The order of the levels of a model metal cluster of 198 electrons with a flat centre

In the continuum in three dimensions, H = −½∇² + V(r) in atomic units, with V(r) = −0.22/(1 + e^((r − 23)/1.6)). The parameters are round model values. A level's label starts with its number of radial nodes plus one. In what order do the bound levels come, as 198 spin-½ particles fill them, and how short a proof does each step have?

Bounds are rounded outwards (lower ones down, upper ones up), and each staircase's heights away from the curve that it bounds, sometimes with an extra margin. Gaps between levels come from the printed numbers.

At a fixed energy ε, the reduced radial function obeys w″ = Qw, with Q = ℓ(ℓ + 1)/r² + 2(V − ε). By Sturm's theorem its zeros count the sector's levels below ε, and raising Q can only remove zeros. So a staircase above Q can prove that one level is below ε, and a staircase below Q that the next is above. The table lists consecutive levels from a validated integration, leaving out the deepest, with the running number of states. It then gives the gap to the next level, between the middles of their intervals and relative to the lower one's binding energy, a separating ε, and the fewest steps found for the two staircases, with at most 60 each and round radii.

level | E between | states | gap | ε | steps
2f | −0.11783 and −0.11782 | 106 | 5.5% | – | none found
1i | −0.111344 and −0.111343 | 132 | 0.49% | – | none found
3p | −0.110803 and −0.110802 | 138 | 15% | −0.102 | 19 + 18
2g | −0.09398 and −0.09397 | 156 | 6.1% | – | none found
1j | −0.08827 and −0.08826 | 186 | 3.9% | – | none found
3d | −0.08486 and −0.08485 | 196 | 4.2% | – | none found
4s | −0.08132 and −0.08131 | 198 | 15% | −0.075 | 10 + 26
2h | −0.06886 and −0.06885 | 220 | 7.7% | – | none found
1k | −0.06358 and −0.06357 | 254 | 8.4% | – | none found
3f | −0.05822 and −0.05821 | 268 | – | – | –
In this model the 198 particles close the 4s shell, at least 0.0124 below 2h.

On a step of height ±k², let a be k times its length. Then y = w′/w becomes k(y + k tanh a)/(k + y tanh a) for +k², and k(y − k tan a)/(k + y tan a) for −k². w starts at zero, and the last step adds a zero if it's entered with y < −k. A wall is an infinitely high step, which starts w at zero or ends the count. Each row gives the radius where a step ends, its height (proved in interval arithmetic), a, the new y and the zeros so far. The proof itself uses unrounded a and y.

For 3p < −0.102, Q = 2/r² + 0.204 − 0.44/(1 + e^(0.625(r − 23))), and a staircase above Q must give at least three zeros:
r | height | a | y | zeros
1 | wall | – | ∞ | 0
1.85 | 1.765 | 1.129 | 1.639 | 0
2.6 | 0.349 | 0.4431 | 0.8747 | 0
3.3 | 0.06 | 0.1715 | 0.5704 | 0
4 | −0.052 | 0.1596 | 0.3805 | 0
4.8 | −0.11 | 0.2653 | 0.2214 | 0
5.6 | −0.149 | 0.3088 | 0.08303 | 0
6.6 | −0.172 | 0.4147 | −0.09150 | 0
11 | −0.19 | 1.918 | 0.7046 | 1
16.5 | −0.219 | 2.574 | 25.21 | 2
19 | −0.197 | 1.110 | 0.2109 | 2
20 | −0.172 | 0.4147 | 0.02313 | 2
21 | −0.133 | 0.3647 | −0.1134 | 2
21.5 | −0.107 | 0.1636 | −0.1775 | 2
22 | −0.078 | 0.1396 | −0.2380 | 2
22.5 | −0.046 | 0.1072 | −0.2965 | 2
23.5 | 0.022 | 0.1483 | −0.3893 | 2
25 | 0.11 | 0.4975 | −0.5145 | 2
∞ | 0.206 | – | k ≈ 0.4539 | 3

For 2g > −0.102, Q = 20/r² + 0.204 − 0.44/(1 + e^(0.625(r − 23))), and a staircase below Q must give at most one zero:
r | height | a | y | zeros
6.6 | 0.223 | 3.117 | 0.4741 | 0
8 | 0.076 | 0.3860 | 0.3525 | 0
9.1 | 0.005 | 0.07778 | 0.2581 | 0
10 | −0.036 | 0.1708 | 0.1826 | 0
11 | −0.071 | 0.2665 | 0.09253 | 0
12 | −0.097 | 0.3114 | −0.007057 | 0
13 | −0.117 | 0.3421 | −0.1298 | 0
14.5 | −0.139 | 0.5592 | −0.4643 | 0
19.5 | −0.158 | 1.987 | 0.1192 | 1
20.5 | −0.14 | 0.3742 | −0.02464 | 1
21 | −0.113 | 0.1681 | −0.08271 | 1
21.5 | −0.093 | 0.1525 | −0.1352 | 1
22 | −0.069 | 0.1313 | −0.1823 | 1
22.5 | −0.042 | 0.1025 | −0.2239 | 1
23 | −0.011 | 0.05244 | −0.2583 | 1
24 | 0.021 | 0.1449 | −0.3194 | 1
25.5 | 0.085 | 0.4373 | −0.3630 | 1
∞ | 0.158 | – | k ≈ 0.3975 | 1

For 4s < −0.075, Q = 0.15 − 0.44/(1 + e^(0.625r − 14.375)), and a staircase above Q must give at least four zeros:
r | height | a | y | zeros
13 | −0.289 | 6.989 | 0.6312 | 2
16.5 | −0.282 | 1.859 | −0.8043 | 2
20 | −0.231 | 1.682 | 0.2188 | 3
21 | −0.191 | 0.4370 | 0.01188 | 3
21.5 | −0.166 | 0.2037 | −0.07185 | 3
22 | −0.136 | 0.1844 | −0.1459 | 3
23 | −0.069 | 0.2627 | −0.2546 | 3
24 | −0.003 | 0.05477 | −0.3457 | 3
25.5 | 0.074 | 0.4080 | −0.4730 | 3
∞ | 0.151 | – | k ≈ 0.3886 | 4

For 2h > −0.075, Q = 30/r² + 0.15 − 0.44/(1 + e^(0.625(r − 23))), and a staircase below Q must give at most one zero:
r | height | a | y | zeros
7.2 | 0.288 | 3.864 | 0.5371 | 0
8.4 | 0.135 | 0.4409 | 0.4293 | 0
9.2 | 0.064 | 0.2024 | 0.3584 | 0
9.9 | 0.016 | 0.08854 | 0.2956 | 0
10.5 | −0.018 | 0.08050 | 0.2418 | 0
11 | −0.042 | 0.1025 | 0.1968 | 0
11.5 | −0.063 | 0.1255 | 0.1503 | 0
12 | −0.082 | 0.1432 | 0.1014 | 0
12.5 | −0.098 | 0.1565 | 0.04942 | 0
13 | −0.112 | 0.1673 | −0.006934 | 0
13.5 | −0.125 | 0.1768 | −0.07034 | 0
14 | −0.136 | 0.1844 | −0.1443 | 0
14.5 | −0.146 | 0.1910 | −0.2353 | 0
15.5 | −0.162 | 0.4025 | −0.5415 | 0
19.5 | −0.179 | 1.692 | 0.2546 | 1
20.5 | −0.167 | 0.4087 | 0.06114 | 1
21 | −0.143 | 0.1891 | −0.01088 | 1
21.5 | −0.125 | 0.1768 | −0.07445 | 1
22 | −0.102 | 0.1597 | −0.1308 | 1
22.5 | −0.075 | 0.1369 | −0.1804 | 1
23 | −0.045 | 0.1061 | −0.2232 | 1
23.5 | −0.014 | 0.05916 | −0.2592 | 1
24 | 0.018 | 0.06708 | −0.2874 | 1
25 | 0.048 | 0.2191 | −0.3348 | 1
26.5 | 0.099 | 0.4720 | −0.3693 | 1
∞ | 0.148 | – | k ≈ 0.3847 | 1